Consistent marginals for the spin-2 Heisenberg chain with a field along z and biquadratic exchange

Each site n ∈ ℤ has a spin Sₙ of length 2 (ħ = 1), and

H = Σₙ [Sₙ·Sₙ₊₁ − 2 Sᶻₙ − 0.1 (Sₙ·Sₙ₊₁)²].

Bound the ground-state energy per site, e, by requiring a cluster's density matrix to look translation invariant.

Gaps and percentages come from the printed, rounded numbers, unless stated otherwise.

On S₁S₂S₃, sharing each term equally among its copies gives

K = (1/2) (S₁·S₂ + S₂·S₃) − (2/3) (Sᶻ₁ + Sᶻ₂ + Sᶻ₃) − (1/20) [(S₁·S₂)² + (S₂·S₃)²],

whose translates add up to H. The lowest sectors of K begin at −7.640 for total Sᶻ = 0 (19 states), −8.307 for 1 (18) and −8.9733 for 2 (15). So e ≥ −8.974 (bounds are verified and rounded outwards). Averaged over translations, the true state has the same reduced density matrix (marginal) on S₁S₂ and S₂S₃, and minimizing ⟨K⟩ under that condition raises the bound to −7.807. To see what matters, each row below requires one more operator to have the same mean on all its copies in the cluster. Each was picked for its gain and simplicity, from up to 13 tried at that step. Any last rows that gained almost nothing are left out.

operator | copies' means in the previous optimal density matrix | e ≥ | part of the full gain so far
Sᶻₙ | 1.66, −1.33, 1.66 | −7.882 | 94%
(Sᶻₙ)² | 1.04, 1.52, 1.04 | −7.847 | 97%

The multipliers of these conditions add terms that cancel between translates. Rounded, they give the certificate

K′ = 0.5 S₁·S₂ + 0.5 S₂·S₃ − 0.45 Sᶻ₁ − 1.1 Sᶻ₂ − 0.45 Sᶻ₃ − 0.05 (S₁·S₂)² − 0.05 (S₂·S₃)² − 0.05 (Sᶻ₁)² + 0.1 (Sᶻ₂)² − 0.05 (Sᶻ₃)².

The lowest sectors of K′ begin at −7.791 for total Sᶻ = 0, −7.856 for 1 and −7.919 for 2. So e ≥ −7.919. The last row's −7.847 uses the multipliers before rounding, and the full −7.807 uses all the conditions, in separate certificates.

On S₁…S₄, equal shares give −7.988, and equal marginals on S₁S₂S₃ and S₂S₃S₄ give −7.699.

operator | copies' means in the previous optimal density matrix | e ≥ | part of the full gain so far | lost if only this row is dropped (from unrounded values)
Sᶻₙ(Sᶻₙ₊₁)² | 0.77, 0.03, −1.05 | −7.881 | 37% | 1%
Sₙ·Sₙ₊₁ | −5.24, −4.20, −5.26 | −7.756 | 80% | 50%
Sᶻₙ | 0.23, 0.16, 0.14, 0.26 | −7.744 | 84% | 7%
(Sᶻₙ)² | 1.42, 1.65, 1.65, 1.48 | −7.733 | 88% | 2%
SᶻₙSˣₙ₊₁Sˣₙ₊₂ + SᶻₙSʸₙ₊₁Sʸₙ₊₂ | −0.71, −0.85 | −7.725 | 91% | 4%
SˣₙSˣₙ₊₁Sᶻₙ₊₂ + SʸₙSʸₙ₊₁Sᶻₙ₊₂ | −0.86, −0.71 | −7.718 | 93% | 3%

Rounded, the multipliers of these conditions give

K″ = 0.15 S₁·S₂ + 0.61 S₂·S₃ + 0.24 S₃·S₄ + 0.43 Sᶻ₁ − 1.41 Sᶻ₂ − 1.09 Sᶻ₃ + 0.07 Sᶻ₄ − 0.03 (S₁·S₂)² − 0.04 (S₂·S₃)² − 0.03 (S₃·S₄)² − 0.03 Sᶻ₁(Sᶻ₂)² + 0.08 Sᶻ₂(Sᶻ₃)² − 0.05 Sᶻ₃(Sᶻ₄)² − 0.04 (Sᶻ₁)² + 0.05 (Sᶻ₂)² + 0.02 (Sᶻ₃)² − 0.03 (Sᶻ₄)² + 0.14 (Sᶻ₁Sˣ₂Sˣ₃ + Sᶻ₁Sʸ₂Sʸ₃) − 0.14 (Sᶻ₂Sˣ₃Sˣ₄ + Sᶻ₂Sʸ₃Sʸ₄) − 0.09 (Sˣ₁Sˣ₂Sᶻ₃ + Sʸ₁Sʸ₂Sᶻ₃) + 0.09 (Sˣ₂Sˣ₃Sᶻ₄ + Sʸ₂Sʸ₃Sᶻ₄).

The lowest sectors of K″ begin at −7.704 for total Sᶻ = 0, −7.7351 for 1 and −7.667 for 2. So e ≥ −7.736. The last row's −7.718 uses the multipliers before rounding, and the full −7.699 uses all the conditions, in separate certificates.

Matrix-product states of bond dimension χ give e ≤ −7.166 (χ = 2), −7.365 (χ = 4), −7.410 (χ = 8), −7.417 (χ = 16) and −7.418 (χ = 32). The best product state found has −6.337, so the correlation energy is about 1.081. The table's three lower bounds impose no condition, equal means for the terms of H, and equal marginals. The gap from the third to −7.418 is given relative to the correlation energy.

cluster | states | no condition | terms of H | marginals | gap | time
S₁S₂ | 25 | −9.6 | −9.6 | −9.6 | 202% | 0.07 s
S₁S₂S₃ | 125 | −8.974 | −7.882 | −7.807 | 36% | 0.2 s
S₁…S₄ | 625 | −7.988 | −7.764 | −7.699 | 26% | 1 s

Hence −7.699 ≤ e ≤ −7.418. The lower bound comes from the marginals on S₁…S₄, by a separate certificate that is not printed. On S₁…S₄, operators outside H close 19% of the gap left at −7.764.

uncertified mean | optimum on 3 spins | on 4 | trial state
Sₙ·Sₙ₊₁ | −4.808 | −4.743 | −4.588
Sᶻₙ | 0.212 | 0.250 | 0.230
(Sₙ·Sₙ₊₁)² | 25.748 | 24.559 | 23.713
(Sᶻₙ)² | 1.617 | 1.451 | 1.486

The optimum has entropy 2.12 bits on S₁S₂S₃ but 2.60 on S₁S₂, a drop that no translation-invariant state can have. On S₁…S₄ the drop is 2.2 bits.

With coefficient g on O = (Sₙ·Sₙ₊₁)², equal marginals within S₁S₂S₃ and freshly optimized trial states with χ ≤ 16 give:

g | e ≥ | e ≤ | product state | gap | ⟨O⟩ at the optimum | in the trial state
−0.05 | −6.537 | −6.246 | −5.403 | 35% | 24.942 | 23.046
−0.1 | −7.807 | −7.417 | −6.337 | 36% | 25.748 | 23.701
−0.15 | −9.105 | −8.611 | −7.289 | 37% | 26.125 | 24.054
−0.2 | −10.417 | −9.820 | −8.253 | 38% | 26.325 | 24.269
−0.3 | −13.061 | −12.260 | −10.202 | 39% | 26.526 | 24.513